The magnetization curve of the spin-3/2 Heisenberg sawtooth chain

Each cell n ∈ ℤ has spins aₙ and bₙ of length 3/2 (ħ = 1), and

H = H₀ − h Sᶻ_total, with H₀ = Σₙ [aₙ·bₙ + bₙ·aₙ₊₁ + aₙ·aₙ₊₁].

Bound M, the ground state's Sᶻ per cell, for h ≥ 0.

Bounds on energies, M and h are rounded outwards (lower ones down, upper ones up). Widths come from the printed bounds.

Let e(h) be the ground-state energy per cell. At h = 4.5, the translates of

K = a₁·b₁ + b₁·a₂ + a₁·a₂ − 2.25 aᶻ₁ − 2.25 aᶻ₂ − 4.5 bᶻ₁

add up to H. The lowest sectors of K begin at −9.144 for total Sᶻ = ½ (12 states), −10.5 for 3/2 (10), −10.25 for 5/2 (6) and −9 for 7/2 (3). So e(4.5) ≥ −10.5.

Below, L ≤ e comes in the same way from clusters of up to five spins, with the best added operator that cancels between translates. These are separate certificates, which are not printed, and L(4.5) = −10.003 improves on the bound from K. A matrix-product state with ⟨H₀⟩ ≤ ε and magnetization m (both rounded safely) gives e ≤ U = ε − hm, rounded up. Reversing all spins shows that M ≥ 0 for h > 0. A ground state at h is a trial state at h′, so (h′ − h)M ≤ U(h) − L(h′), and the best h′ on each side gives the last column. A cluster certificate proves M = 3 for h > 9.001.

h | ε | m | U | L | proved M
0 | −4.5407 | 0.4456 | −4.5407 | −4.643 | within ±0.75
0.75 | −4.4099 | 0.7687 | −4.9864 | −5.102 | 0.45 to 1.09
1.5 | −4.1661 | 1 | −5.6661 | −5.8 | 0.75 to 1.32
2.25 | −3.7311 | 1.2293 | −6.497 | −6.649 | 0.93 to 1.55
3 | −3.0618 | 1.5 | −7.5618 | −7.697 | 1.21 to 1.63
3.75 | −3.0618 | 1.5 | −8.6868 | −8.818 | 1.35 to 1.76
4.5 | −2.1212 | 1.719 | −9.8567 | −10.003 | 1.43 to 2.01
5.25 | −1.1496 | 1.9186 | −11.2222 | −11.363 | 1.62 to 2.20
6 | −0.0643 | 2.1115 | −12.7333 | −12.866 | 1.82 to 2.38
6.75 | 1.166 | 2.3045 | −14.3893 | −14.538 | 2.03 to 2.54
7.5 | 2.5663 | 2.501 | −16.1912 | −16.291 | 2.21 to 2.71
8.25 | 4.1301 | 2.6996 | −18.1416 | −18.25001 | 2.46 to 2.82
9 | 6.75001 | 3 | −20.24999 | −20.25001 | 2.66 to 3
9.75 | 6.75 | 3 | −22.5 | −22.5 | 3

The trial states stay at m ≈ 3/2 (1/2 of saturation) from h = 3 to 3.75, but with U − L up to 0.1352 there, M is held only loosely. The trial state at h = 3 has, averaged over n, ⟨aᶻₙ⟩ = 0.062, ⟨bᶻₙ⟩ = 1.438, ⟨aₙ·bₙ⟩ = −0.214, ⟨bₙ·aₙ₊₁⟩ = −0.214 and ⟨aₙ·aₙ₊₁⟩ = −2.633.

At h = 3.75, the rows 2.25 and 4.5 give (−6.649 + 8.6868)/1.5 ≤ M ≤ (−8.6868 + 10.003)/0.75. That interval depends on the cluster (a run of sites in the order a₁, b₁, a₂, …) as follows.

best of up to three clusters of each length, by the sum of both L | L(2.25) | L(4.5) | M(3.75) | width, as a part of saturation | time
a₁b₁a₂ | −7.12501 | −10.5 | 1.04 to 2.42 | 46% | 0.2 s
a₁…b₂ | −7.12501 | −10.50001 | 1.04 to 2.42 | 46% | 0.6 s
first table (up to 5 spins) | −6.649 | −10.003 | 1.35 to 1.76 | 14% | 5 s

The rounded table can't prove an exactly flat plateau, but it limits how wide one can be. A state of magnetization M has ⟨H₀⟩ ≥ L + hM for every row of the first table. To be a ground state it must lie at or below every trial energy, which is possible only between the fields listed here for chosen values of M.

M | ⟨H₀⟩ ≥ | lowest h | highest h
0 | −4.643 | 0 | (−4.5407 + 4.643)/0.4456 ≤ 0.23
1 | −4.3 | (−4.3 + 4.4099)/(1 − 0.7687) ≥ 0.47 | (−3.0618 + 4.3)/(1.5 − 1) ≤ 2.48
3/2 | −3.193 | (−3.193 + 3.7311)/(1.5 − 1.2293) ≥ 1.98 | (−1.1496 + 3.193)/(1.9186 − 1.5) ≤ 4.89
2 | −0.863 | (−0.863 + 2.1212)/(2 − 1.719) ≥ 4.47 | (1.166 + 0.863)/(2.3045 − 2) ≤ 6.67